The curvature of the energy in N for the spin-1 XXZ model on a pentagon

The bonds ⟨ij⟩ are 1–2, 1–5, 2–3, 3–4, 4–5. H = Σ J [Δ SᵢᶻSⱼᶻ − SᵢˣSⱼˣ − SᵢʸSⱼʸ], in the sector whose total Sᶻ is N below its maximum. With E(N) the lowest eigenvalue, is G = E(N + 1) + E(N − 1) − 2E(N) positive?
  (a) N = 5; J = 2; Δ = −2
  (b) N = 5; J = 2; Δ = 1

Bounds are rounded outwards (lower ones down, upper ones up). Percentages come from the rounded numbers as printed.

(a) Take N = 4. Label each site by its number m of steps down from Sᶻ = 1, and write each coefficient as ψ times the root of the product of the binomial coefficients C(2, m). No off-diagonal element is positive, so by Perron–Frobenius some ground state is nonnegative and has every symmetry. Up to the site permutations (1 2 3 4 5) and (1 2)(3 5), the amplitudes (with their weights) are ψ₁ on 22000 (5), ψ₂ on 21100 (40), ψ₃ on 21010 (40), ψ₄ on 21001 (20), ψ₅ on 20200 (5), ψ₆ on 20110 (20), ψ₇ on 11110 (80). The weight w counts the configurations that share an amplitude, times that product. H is symmetric for the squared norm Σ wψ², and ⟨H⟩ = Σ wψ(Hψ)/Σ wψ². On the amplitudes, H acts as
  (Hψ)₁ = −4ψ₁ − 8ψ₂
  (Hψ)₂ = −ψ₁ − 2ψ₃ − 2ψ₄ − ψ₅ − 4ψ₇
  (Hψ)₃ = −2ψ₂ + 2ψ₃ − 2ψ₄ − 2ψ₆ − 4ψ₇
  (Hψ)₄ = −4ψ₂ − 4ψ₃ − 4ψ₄
  (Hψ)₅ = −8ψ₂ + 12ψ₅ − 8ψ₆
  (Hψ)₆ = −4ψ₃ − 2ψ₅ + 8ψ₆ − 8ψ₇
  (Hψ)₇ = −2ψ₂ − 2ψ₃ − 2ψ₆ − 4ψ₇
For any positive ψ, the lowest level is a weighted average of the entry-by-entry ratios Hψ/ψ, as the overlap of ψ with that nonnegative ground state shows. So the least ratio is a lower bound (Barta), while ⟨H⟩ is an upper bound. ψ = (21, 15, 12, 19, 10, 10, 13) gives Hψ = (−204, −145, −116, −184, −80, −92, −126), with ratios of about −9.71, −9.67, −9.67, −9.68, −8, −9.2, −9.69. The least gives E(4) ≥ −68/7 ≥ −9.7143, and ⟨H⟩ = (−21420 − 87000 − 55680 − 69920 − 4000 − 18400 − 131040)/(2205 + 9000 + 5760 + 7220 + 500 + 2000 + 13520) ≤ −9.6371.

Take N = 5. The amplitudes (with their weights) are ψ₁ on 22100 (20), ψ₂ on 22010 (10), ψ₃ on 21200 (10), ψ₄ on 21110 (80), ψ₅ on 21101 (80), ψ₆ on 21020 (20), ψ₇ on 11111 (32). Now
  (Hψ)₁ = −4ψ₁ − 2ψ₂ − 2ψ₃ − 4ψ₅
  (Hψ)₂ = −4ψ₁ + 4ψ₂ − 8ψ₄
  (Hψ)₃ = −4ψ₁ + 4ψ₃ − 8ψ₄
  (Hψ)₄ = −ψ₂ − ψ₃ + 4ψ₄ − 4ψ₅ − 2ψ₆ − 4ψ₇
  (Hψ)₅ = −ψ₁ − 4ψ₄ − 4ψ₅ − ψ₆
  (Hψ)₆ = −8ψ₄ − 4ψ₅ + 8ψ₆
  (Hψ)₇ = −10ψ₄
ψ = (22, 14, 14, 12, 15, 9, 13) gives Hψ = (−204, −128, −128, −110, −139, −84, −120), with ratios of about −9.27, −9.14, −9.14, −9.17, −9.27, −9.33, −9.23. The least gives E(5) ≥ −28/3 ≥ −9.3334, and ⟨H⟩ = (−89760 − 17920 − 17920 − 105600 − 166800 − 15120 − 49920)/(9680 + 1960 + 1960 + 11520 + 18000 + 1620 + 5408) ≤ −9.2334.

Take N = 6. The amplitudes (with their weights) are ψ₁ on 22200 (5), ψ₂ on 22110 (40), ψ₃ on 22101 (20), ψ₄ on 22020 (5), ψ₅ on 21210 (40), ψ₆ on 21120 (20), ψ₇ on 21111 (80). Now
  (Hψ)₁ = −4ψ₁ − 8ψ₂
  (Hψ)₂ = −ψ₁ − 2ψ₃ − ψ₄ − 2ψ₅ − 4ψ₇
  (Hψ)₃ = −4ψ₂ − 4ψ₃ − 4ψ₅
  (Hψ)₄ = −8ψ₂ + 12ψ₄ − 8ψ₆
  (Hψ)₅ = −2ψ₂ − 2ψ₃ + 2ψ₅ − 2ψ₆ − 4ψ₇
  (Hψ)₆ = −2ψ₄ − 4ψ₅ + 8ψ₆ − 8ψ₇
  (Hψ)₇ = −2ψ₂ − 2ψ₅ − 2ψ₆ − 4ψ₇
ψ = (21, 15, 19, 10, 12, 10, 13) gives Hψ = (−204, −145, −184, −80, −116, −92, −126), with ratios of about −9.71, −9.67, −9.68, −8, −9.67, −9.2, −9.69. The least gives E(6) ≥ −68/7 ≥ −9.7143, and ⟨H⟩ = (−21420 − 87000 − 69920 − 4000 − 55680 − 18400 − 131040)/(2205 + 9000 + 7220 + 500 + 5760 + 2000 + 13520) ≤ −9.6371.

Hence G ≥ −9.7143 − 9.7143 − 2·(−9.2334) = −0.9618 and G ≤ −9.6371 − 9.6371 − 2·(−9.3334) = −0.6074, a range of 44% of the uncertified numerical value −0.812. So G < 0, and N = 5 minimizes E − μN at no chemical potential μ.

(b) Take N = 4. Up to the site permutations (1 2 3 4 5) and (1 2)(3 5), the amplitudes (with their weights) are ψ₁ on 22000 (5), ψ₂ on 21100 (40), ψ₃ on 21010 (40), ψ₄ on 21001 (20), ψ₅ on 20200 (5), ψ₆ on 20110 (20), ψ₇ on 11110 (80). Now
  (Hψ)₁ = 2ψ₁ − 8ψ₂
  (Hψ)₂ = −ψ₁ − 2ψ₃ − 2ψ₄ − ψ₅ − 4ψ₇
  (Hψ)₃ = −2ψ₂ − 4ψ₃ − 2ψ₄ − 2ψ₆ − 4ψ₇
  (Hψ)₄ = −4ψ₂ − 4ψ₃ + 2ψ₄
  (Hψ)₅ = −8ψ₂ − 6ψ₅ − 8ψ₆
  (Hψ)₆ = −4ψ₃ − 2ψ₅ − 4ψ₆ − 8ψ₇
  (Hψ)₇ = −2ψ₂ − 2ψ₃ − 2ψ₆ − 4ψ₇
ψ = (6, 10, 14, 7, 38, 24, 11) gives Hψ = (−68, −130, −182, −82, −500, −316, −140), with ratios of about −11.33, −13, −13, −11.71, −13.16, −13.17, −12.73. The least gives E(4) ≥ −79/6 ≥ −13.1667, and ⟨H⟩ = (−2040 − 52000 − 101920 − 11480 − 95000 − 151680 − 123200)/(180 + 4000 + 7840 + 980 + 7220 + 11520 + 9680) = −1414/109 ≤ −12.9724.

Take N = 5. The amplitudes (with their weights) are ψ₁ on 22100 (20), ψ₂ on 22010 (10), ψ₃ on 21200 (10), ψ₄ on 21110 (80), ψ₅ on 21101 (80), ψ₆ on 21020 (20), ψ₇ on 11111 (32). Now
  (Hψ)₁ = 2ψ₁ − 2ψ₂ − 2ψ₃ − 4ψ₅
  (Hψ)₂ = −4ψ₁ − 2ψ₂ − 8ψ₄
  (Hψ)₃ = −4ψ₁ − 2ψ₃ − 8ψ₄
  (Hψ)₄ = −ψ₂ − ψ₃ − 2ψ₄ − 4ψ₅ − 2ψ₆ − 4ψ₇
  (Hψ)₅ = −ψ₁ − 4ψ₄ − 4ψ₅ − ψ₆
  (Hψ)₆ = −8ψ₄ − 4ψ₅ − 10ψ₆
  (Hψ)₇ = −10ψ₄
ψ = (4, 8, 8, 10, 7, 25, 7) gives Hψ = (−52, −112, −112, −142, −97, −358, −100), with ratios of about −13, −14, −14, −14.2, −13.86, −14.32, −14.29. The least gives E(5) ≥ −14.32, and ⟨H⟩ = (−4160 − 8960 − 8960 − 113600 − 54320 − 179000 − 22400)/(320 + 640 + 640 + 8000 + 3920 + 12500 + 1568) = −5150/363 ≤ −14.1873.

Take N = 6. The amplitudes (with their weights) are ψ₁ on 22200 (5), ψ₂ on 22110 (40), ψ₃ on 22101 (20), ψ₄ on 22020 (5), ψ₅ on 21210 (40), ψ₆ on 21120 (20), ψ₇ on 21111 (80). Now
  (Hψ)₁ = 2ψ₁ − 8ψ₂
  (Hψ)₂ = −ψ₁ − 2ψ₃ − ψ₄ − 2ψ₅ − 4ψ₇
  (Hψ)₃ = −4ψ₂ + 2ψ₃ − 4ψ₅
  (Hψ)₄ = −8ψ₂ − 6ψ₄ − 8ψ₆
  (Hψ)₅ = −2ψ₂ − 2ψ₃ − 4ψ₅ − 2ψ₆ − 4ψ₇
  (Hψ)₆ = −2ψ₄ − 4ψ₅ − 4ψ₆ − 8ψ₇
  (Hψ)₇ = −2ψ₂ − 2ψ₅ − 2ψ₆ − 4ψ₇
ψ = (6, 10, 7, 38, 14, 24, 11) gives Hψ = (−68, −130, −82, −500, −182, −316, −140), with ratios of about −11.33, −13, −11.71, −13.16, −13, −13.17, −12.73. The least gives E(6) ≥ −79/6 ≥ −13.1667, and ⟨H⟩ = (−2040 − 52000 − 11480 − 95000 − 101920 − 151680 − 123200)/(180 + 4000 + 980 + 7220 + 7840 + 11520 + 9680) = −1414/109 ≤ −12.9724.

Hence G ≥ −13.1667 − 13.1667 − 2·(−14.1873) = 2.0412 and G ≤ −12.9724 − 12.9724 − 2·(−14.32) = 2.6952, a range of 27% of the numerical value 2.424. So G > 0, and at any chemical potential μ strictly between −1.0206 and 1.0206, E − μN is lower at N = 5 than at 4 or 6.